22 particles with the Gaussian core exp(−4r²) in a periodic 3D cell

22 identical classical particles lie in a periodic cell of volume 22, which is a 1 : 1 : √2 box. They and their images interact by v(r) = exp(−4r²). Enclose e₀, the least value of the energy per particle e.

Bounds, including those on the frustration, are rounded outwards (lower ones down, upper ones up). Gaps come from the printed bounds.

The edges are 2.496, 2.496, 3.53, and the wave exp(2πik·x) with indices (n₁ n₂ n₃) has k² = q/12.463, where q = 2n₁² + 2n₂² + n₃². Take Ewald's split v = s + w with s = v and w = 0, as this Gaussian is narrow, and let a hat denote the Fourier transform. Then e = b + ½ Σ s(r) + ½ Σ m ŵ(k). The first sum is over a particle's partners and images, averaged over particles, and the second over k ≠ 0, with m = |Σ exp(2πik·x)|²/484. The constant is b = [ŵ(0) − w(0)]/2 = 0. Both sums are nonnegative, so e₀ ≥ 0.

A Bravais lattice fits if its reciprocal basis has integer indices with determinant ±22. The best found are:
basis | q | first three r (partners) | ½ Σ s | e, at most
(0 2 2) (1 −2 2) (2 2 −1) | 12, 14, 17 | 0.989 (2), 1.04 (2), 1.14 (2) | 0.04662 | 0.04662
(1 −2 1) (2 2 0) (0 2 3) | 11, 16, 17 | 1.015 (2), 1.021 (2), 1.094 (2) | 0.04793 | 0.04793
(2 0 −2) (1 1 3) (0 2 −3) | 12, 13, 17 | 0.989 (2), 1.04 (2), 1.123 (2) | 0.048015 | 0.04802
(0 2 −2) (1 2 2) (2 −1 −2) | 12, 14, 14 | 0.989 (2), 1.04 (2), 1.076 (2) | 0.04911 | 0.04911
The best of 304 numerical descents is lower by 0.00319. A particle's nearest partners average 0.36 at 1.03, 0.36 at 1.06, 8 at 1.07–1.12, 0.73 at 1.15, 0.18 at 1.18 and 2 at 1.25, and its verified energy gives e₀ ≤ 0.04343.

Following Delsarte and Yudin, move a function g(x) = Σ g_k cos(2πk·x)/22 from the first sum to the second. Both stay nonnegative if g lies below s summed over images and g_k ≥ −ŵ(k), and the bound rises by [g₀ − g(0)]/2. Linear programs find g, and Taylor bounds on boxes prove the inequality. Gaps are relative to the 0.0434 between b and the upper bound. The relaxed (dual) optimum can give an unused wave an impossible m ≤ −0.002, and the first with k² < 5.5 is named.
q up to | waves | lower bound | gap | violated | seconds
4 | 20 | 0.0048 | 89% | m(1 1 1) = −0.50 | 0.5
9 | 58 | 0.03342 | 23% | m(2 1 0) = −0.28 | 0.6
14 | 122 | 0.03723 | 14% | m(2 2 0) = −0.076 | 0.7
30 | 358 | 0.03905 | 10% | m(2 2 4) = −0.048 | 1.3
45 | 656 | 0.03944 | 9.2% | m(0 0 7) = −0.19 | 3.3
59 | 998 | 0.03948 | 9.1% | m(3 3 5) = −0.021 | 4.7
So 0.03948 ≤ e₀ ≤ 0.04343.

Some waves of the best certificate, with m averaged over those related by symmetry (uncertified; 0 means zero within the solvers' tolerance):
indices | number | q | k | g_k | m, relaxed | m, trial
(0 0 1) | 2 | 1 | 0.283 | 0.197 | 0 | 0.00072
(1 0 0) | 4 | 2 | 0.401 | 0.147 | 0 | 0.0002
(1 0 1) | 8 | 3 | 0.491 | 0.108 | 0 | 0.00060
(1 1 2) | 8 | 8 | 0.801 | 0.0166 | 0 | 0
(0 0 3) | 2 | 9 | 0.850 | 0.0155 | 0 | 0.00095
(2 0 1) | 8 | 9 | 0.850 | 0.00981 | 0 | 0.0073
(2 1 0) | 8 | 10 | 0.896 | 0.00453 | 0 | 0.011
(1 0 3) | 8 | 11 | 0.939 | 0.0033 | 0 | 0.0059
(2 1 1) | 16 | 11 | 0.939 | 0.0013 | 0 | 0.036
(2 0 2) | 8 | 12 | 0.981 | 0.00051 | 0 | 0.054
(1 1 3) | 8 | 13 | 1.021 | 5.8×10⁻⁷ | 0 | 0
(2 1 2) | 16 | 14 | 1.060 | 0 | 0.27 | 0.0047
(0 0 4) | 2 | 16 | 1.133 | 0 | 0.47 | 0.0044
(2 2 0) | 4 | 16 | 1.133 | 0 | 0.25 | 0.76
(2 0 3) | 8 | 17 | 1.168 | 0 | 0.24 | 0.72
(2 2 1) | 8 | 17 | 1.168 | 0 | 0.075 | 0.031
(1 0 4) | 8 | 18 | 1.202 | 0 | 0.083 | 0.13
(3 0 0) | 4 | 18 | 1.202 | 0 | 0.044 | 0.0099
(2 1 3) | 16 | 19 | 1.235 | 0 | 0.024 | 0.0079
(3 0 1) | 8 | 19 | 1.235 | 0 | 0.18 | 0.13
Over all waves, and from unrounded values, the trial's ½ Σ (ŵ + g_k) m is 67% of the gap, with 10% from (2 1 1), and its pairs' s − g is the rest.

The infinite fcc crystal has e = 0.038984. This cell provably frustrates it, by between 0.00049 and 0.0045 per particle.